Weighted Anderson clusters for a spin-(1, ½, 1) Heisenberg strip with three sites, three squares and five pentagons per cell

Each cell n ∈ ℤ has spins aₙ, bₙ and cₙ of lengths 1, ½ and 1 (ħ = 1), and

H = Σₙ [aₙ·bₙ + aₙ·cₙ + aₙ·bₙ₊₁ + bₙ·cₙ₊₁ + cₙ·aₙ₊₁ + cₙ·aₙ₊₂].

Bound the ground-state energy per cell, e, by sharing each coupling among its copies in a finite cluster, equally and then optimally.

Gaps come from the printed, rounded bounds.

If the translates of K add up to H, then e is at least K's lowest level. All bounds are verified and rounded outwards. On the consecutive sites a₁, b₁, c₁, a₂, b₂, c₂, a₃ (written a₁…a₃), equal shares give

K = (1/2) (a₁·b₁ + a₂·b₂ + a₁·c₁ + a₂·c₂ + c₁·a₂ + c₂·a₃) + a₁·b₂ + b₁·c₂ + c₁·a₃.

The lowest sectors of K begin at −5.608 for total spin 0 (21 multiplets), −5.828 for 1 (51), −4.791 for 2 (55) and −3.154 for 3 (39). So e ≥ −5.828.

The lowest multiplet has ⟨a₁·b₁⟩ = 0.17 and ⟨a₂·b₂⟩ = −0.49; ⟨a₁·c₁⟩ = −1.06 and ⟨a₂·c₂⟩ = −1.18; ⟨c₁·a₂⟩ = −1.19 and ⟨c₂·a₃⟩ = −1.07. To first order, moving part of a positive coupling to a copy with a higher mean raises the level. Optimizing and rounding gives

K = a₁·b₁ + 0.75 a₁·c₁ + 0.25 a₂·c₂ + a₁·b₂ + b₁·c₂ + 0.5 c₁·a₂ + 0.5 c₂·a₃ + c₁·a₃.

The lowest sectors of K begin at −5.660 for total spin 0, −5.6662 for 1, −4.848 for 2 and −3.651 for 3. So e ≥ −5.667. This cluster's −5.655 in the table below uses the shares before rounding.

Matrix-product states of bond dimension χ give e ≤ −4.004 (χ = 2), −4.250 (χ = 4), −4.442 (χ = 8), −4.473 (χ = 16), −4.610 (χ = 32) and −4.633 (χ = 48). For 6 of the 10 clusters tried, picked by their results, the table has the lower bound with equal shares, that level's total spin, and the bound with optimized shares. A gap is the distance to −4.633 as a fraction of |e| ≈ 4.633.

cluster | spins | states | equal shares | total spin | gap | optimized | gap | time
b₁…b₃ | 7 | 648 | −6.358 | ½ | 37% | −6.352 | 37% | 0.06 s
a₁…a₃ | 7 | 972 | −5.828 | 1 | 26% | −5.655 | 22% | 0.06 s
c₁…c₃ | 7 | 972 | −5.897 | 1 | 27% | −5.671 | 22% | 0.09 s
a₁…b₃ | 8 | 1944 | −5.905 | ½ | 27% | −5.622 | 21% | 0.1 s
a₁…c₃ | 9 | 5832 | −5.317 | ½ | 15% | −5.172 | 12% | 0.3 s
c₁…c₄ | 10 | 17496 | −5.208 | ½ | 12% | −5.054 | 9.1% | 1 s

So −5.054 ≤ e ≤ −4.633. The lower bound comes from the row c₁…c₄, whose shares are listed below. On a₁…b₃ optimizing gains 0.283. With the rest kept equal, reweighting aₙ·bₙ alone recovers 84% of the unrounded gain; aₙ·cₙ alone, 0.3%; aₙ·bₙ₊₁ alone, 3%; cₙ·aₙ₊₁ alone, 0.9% (separate gains need not add up).

On c₁…c₄, the rounded shares below, listed from left to right, prove e ≥ −5.054. At the optimum, some state of the lowest level gives all copies of a term one mean. The means are uncertified.

term | copies' means at equal shares | new shares | common mean at the optimum | trial state
aₙ·bₙ | 0.14, −0.26, −0.60 | 0.39, 0.58, 0.03 | −0.379 | −0.467
aₙ·cₙ | −1.26, −0.96, −0.72 | 0.31, 0.35, 0.34 | −0.935 | −0.904
aₙ·bₙ₊₁ | −0.43, −0.72 | 0.59, 0.41 | −0.664 | −0.608
bₙ·cₙ₊₁ | −0.95, −0.82 | 0.38, 0.62 | −0.569 | −0.310
cₙ·aₙ₊₁ | −1.49, −1.14, −1.12 | 0.19, 0.5, 0.31 | −1.213 | −1.257
cₙ·aₙ₊₂ | −1.30, −1.25 | 0.42, 0.58 | −1.293 | −1.087

With coupling J on cₙ·aₙ₊₂, the cluster a₁…a₃ has these rounded best shares. The upper bounds use χ ≤ 16.

J | equal-share bound | shares of aₙ·bₙ | aₙ·cₙ | cₙ·aₙ₊₁ | e ≥ | e ≤
0.25 | −4.818 | 0.75, 0.25 | 0.5, 0.5 | 0.5, 0.5 | −4.697 | −3.941
0.5 | −5.110 | 0.8, 0.2 | 0.6, 0.4 | 0.4, 0.6 | −4.979 | −3.973
1.5 | −6.637 | 1, 0 | 0.8, 0.2 | 0.4, 0.6 | −6.431 | −5.086
2 | −7.498 | 0.98, 0.02 | 0.82, 0.18 | 0.32, 0.68 | −7.253 | −5.768